Positive operators on three qubits: is AB + BA ≥ 0?

X, Y, Z are Pauli matrices, and a string is a product of them. Show that A and B are nonnegative, and decide whether AB + BA ≥ 0, as it would be for numbers.
  (a) A = 3 − X₁ + X₁Z₃ + Z₂Z₃; B = 7 + Z₁X₃ − 4X₂X₃ − 4Z₁Z₃
  (b) A = 6 − 4X₁ − X₁Z₃ − Z₂Z₃; B = 6 − 2Z₁X₃ − X₂X₃ − 4Z₁Z₃
  (c) A = 4 − X₁ + X₁Z₃ − 2Z₂Z₃; B = 5 + Z₁X₃ + X₂X₃ + 3Z₁Z₃
  (d) A = 4 + 2X₁ − X₁Z₃ − Z₂Z₃; B = 5 + 2Z₁X₃ + 2X₂X₃ + Z₁Z₃

Bounds are rounded outwards (lower ones down, upper ones up).

(a) A sum Σ aP of mutually anticommuting strings squares to Σ a², so it is at least −√(Σ a²). Splitting the terms into such groups,
  −X₁ + X₁Z₃ + Z₂Z₃ ≥ −3 (term by term)
and A ≥ 0. Likewise
  −4X₂X₃ − 4Z₁Z₃ ≥ −√(16 + 16) = −4√2
  Z₁X₃ ≥ −1
and B ≥ 6 − 4√2 ≥ 0.34. If A and B commuted, that would settle it. But AB − BA = 2iY₁X₃ − 8iY₁Z₃ − 8iX₁X₂Y₃ + 8iY₁ + 2iZ₁Z₂Y₃.

Anticommuting pairs drop out of the symmetric product: AB + BA = 42 + 8X₁X₂X₃ − 14X₁ + 2Y₁Y₃ + 14X₁Z₃ + 8Y₂Y₃ − 8Z₁Z₂ + 14Z₂Z₃ + 6Z₁X₃ − 24X₂X₃ − 24Z₁Z₃. The question is whether M = AB + BA = 42 + 2H is nonnegative, where H = 4X₁X₂X₃ − 7X₁ + Y₁Y₃ + 7X₁Z₃ + 4Y₂Y₃ − 4Z₁Z₂ + 7Z₂Z₃ + 3Z₁X₃ − 12X₂X₃ − 12Z₁Z₃.

Take the state (unnormalized, with Z = 1 on ↑):
  4|↑↑↓⟩ + |↓↑↑⟩ + 7|↓↑↓⟩ + 2|↓↓↑⟩ + 2|↓↓↓⟩ on sites 1, 2 and 3, with ⟨X₁⟩ = 28/37, ⟨X₁Z₃⟩ = −28/37, ⟨Y₁Y₃⟩ = 4/37, ⟨Z₁Z₂⟩ = −13/37, ⟨Z₁X₃⟩ = −11/37, ⟨Z₁Z₃⟩ = ⟨X₂X₃⟩ = 16/37, ⟨Y₂Y₃⟩ = 12/37, ⟨Z₂Z₃⟩ = −32/37, ⟨X₁X₂X₃⟩ = 8/37
This gives ⟨H⟩ = 4·(8/37) − 7·(28/37) + 4/37 + 7·(−28/37) + 4·(12/37) − 4·(−13/37) + 7·(−32/37) + 3·(−11/37) − 12·(16/37) − 12·(16/37) = −897/37 ≤ −24.2432. Then ⟨M⟩ = 42 + 2·(−897/37) = −240/37 ≤ −6.4864, so the inequality is false. M's least eigenvalue (uncertified) is about −7.052.

(b) Grouping the terms,
  −4X₁ − X₁Z₃ − Z₂Z₃ ≥ −6 (term by term)
and A ≥ 0. Likewise
  −2Z₁X₃ − 4Z₁Z₃ ≥ −√(4 + 16) = −2√5
  −X₂X₃ ≥ −1
and B ≥ 5 − 2√5 ≥ 0.52. But AB − BA = −16iY₁X₃ − 32iY₁Z₃ + 2iX₁X₂Y₃ − 8iY₁ + 4iZ₁Z₂Y₃.

Now AB + BA = 72 + 8X₁X₂X₃ − 48X₁ + 4Y₁Y₃ − 12X₁Z₃ − 2Y₂Y₃ + 8Z₁Z₂ − 12Z₂Z₃ − 24Z₁X₃ − 12X₂X₃ − 48Z₁Z₃. The question is whether M = AB + BA = 72 + 2H is nonnegative, where H = 4X₁X₂X₃ − 24X₁ + 2Y₁Y₃ − 6X₁Z₃ − Y₂Y₃ + 4Z₁Z₂ − 6Z₂Z₃ − 12Z₁X₃ − 6X₂X₃ − 24Z₁Z₃.

Take the state:
  7|↑↑↑⟩ + |↑↑↓⟩ + |↑↓↑⟩ + |↑↓↓⟩ + 4|↓↑↑⟩ − |↓↑↓⟩ on sites 1, 2 and 3, with ⟨X₁⟩ = 18/23, ⟨X₁Z₃⟩ = 58/69, ⟨Y₁Y₃⟩ = 22/69, ⟨Z₁Z₂⟩ = 31/69, ⟨Z₁X₃⟩ = 8/23, ⟨Z₁Z₃⟩ = 11/23, ⟨X₂X₃⟩ = 16/69, ⟨Y₂Y₃⟩ = −4/23, ⟨Z₂Z₃⟩ = 21/23, ⟨X₁X₂X₃⟩ = 2/23
This gives ⟨H⟩ = 4·(2/23) − 24·(18/23) + 2·(22/69) − 6·(58/69) + 4/23 + 4·(31/69) − 6·(21/23) − 12·(8/23) − 6·(16/69) − 24·(11/23) = −998/23 ≤ −43.3913. Then ⟨M⟩ = 72 + 2·(−998/23) = −340/23 ≤ −14.7826, so the inequality is false. M's least eigenvalue is about −15.442.

(c) Grouping the terms,
  −X₁ + X₁Z₃ − 2Z₂Z₃ ≥ −4 (term by term)
and A ≥ 0. Likewise
  X₂X₃ + 3Z₁Z₃ ≥ −√(1 + 9) = −√10
  Z₁X₃ ≥ −1
and B ≥ 4 − √10 ≥ 0.83. But AB − BA = 2iY₁X₃ + 6iY₁Z₃ + 2iX₁X₂Y₃ − 6iY₁ − 4iZ₁Z₂Y₃.

Now AB + BA = 40 − 2X₁X₂X₃ − 10X₁ + 2Y₁Y₃ + 10X₁Z₃ + 4Y₂Y₃ − 12Z₁Z₂ − 20Z₂Z₃ + 8Z₁X₃ + 8X₂X₃ + 24Z₁Z₃. The question is whether M = AB + BA = 40 + 2H is nonnegative, where H = −X₁X₂X₃ − 5X₁ + Y₁Y₃ + 5X₁Z₃ + 2Y₂Y₃ − 6Z₁Z₂ − 10Z₂Z₃ + 4Z₁X₃ + 4X₂X₃ + 12Z₁Z₃.

Take these blocks side by side:
  7|↑↓⟩ + |↓↑⟩ + 4|↓↓⟩ on sites 1 and 3, with ⟨X₁⟩ = 28/33, ⟨Z₁⟩ = 16/33, ⟨X₃⟩ = 4/33, ⟨Y₃⟩ = 0, ⟨Z₃⟩ = −32/33, ⟨X₁X₃⟩ = ⟨Y₁Y₃⟩ = 7/33, ⟨X₁Z₃⟩ = −28/33, ⟨Z₁X₃⟩ = −4/33, ⟨Z₁Z₃⟩ = −17/33
  |↓⟩ on site 2, with ⟨X₂⟩ = ⟨Y₂⟩ = 0, ⟨Z₂⟩ = −1
A term's mean is the product of its parts' means in the blocks. This gives ⟨H⟩ = −5·(28/33) + 7/33 + 5·(−28/33) − 6·(16/33)·(−1) − 10·(−1)·(−32/33) + 4·(−4/33) + 12·(−17/33) = −239/11 ≤ −21.7272. Then ⟨M⟩ = 40 + 2·(−239/11) = −38/11 ≤ −3.4545, so the inequality is false. M's least eigenvalue is about −4.119.

(d) Grouping the terms,
  2X₁ − X₁Z₃ − Z₂Z₃ ≥ −4 (term by term)
and A ≥ 0. Likewise
  2X₂X₃ + Z₁Z₃ ≥ −√(4 + 1) = −√5
  2Z₁X₃ ≥ −2
and B ≥ 3 − √5 ≥ 0.76. But AB − BA = −8iY₁X₃ − 4iY₁Z₃ − 4iX₁X₂Y₃ + 2iY₁ − 4iZ₁Z₂Y₃.

Now AB + BA = 40 + 8X₁X₂X₃ + 20X₁ − 4Y₁Y₃ − 10X₁Z₃ + 4Y₂Y₃ − 2Z₁Z₂ − 10Z₂Z₃ + 16Z₁X₃ + 16X₂X₃ + 8Z₁Z₃. The question is whether M = AB + BA = 40 + 2H is nonnegative, where H = 4X₁X₂X₃ + 10X₁ − 2Y₁Y₃ − 5X₁Z₃ + 2Y₂Y₃ − Z₁Z₂ − 5Z₂Z₃ + 8Z₁X₃ + 8X₂X₃ + 4Z₁Z₃.

Take the state:
  |↑↑↑⟩ − |↑↑↓⟩ + |↑↓↑⟩ − 5|↑↓↓⟩ − |↓↑↑⟩ + |↓↓↑⟩ + 4|↓↓↓⟩ on sites 1, 2 and 3, with ⟨X₁⟩ = −20/23, ⟨X₁Z₃⟩ = ⟨Z₂Z₃⟩ = 20/23, ⟨Y₁Y₃⟩ = −8/23, ⟨Z₁Z₂⟩ = −4/23, ⟨Z₁X₃⟩ = ⟨X₂X₃⟩ = −10/23, ⟨Z₁Z₃⟩ = −5/23, ⟨Y₂Y₃⟩ = ⟨X₁X₂X₃⟩ = 8/23
This gives ⟨H⟩ = 4·(8/23) + 10·(−20/23) − 2·(−8/23) − 5·(20/23) + 2·(8/23) + 4/23 − 5·(20/23) + 8·(−10/23) + 8·(−10/23) + 4·(−5/23) = −512/23 ≤ −22.2608. Then ⟨M⟩ = 40 + 2·(−512/23) = −104/23 ≤ −4.5217, so the inequality is false. M's least eigenvalue is about −4.801.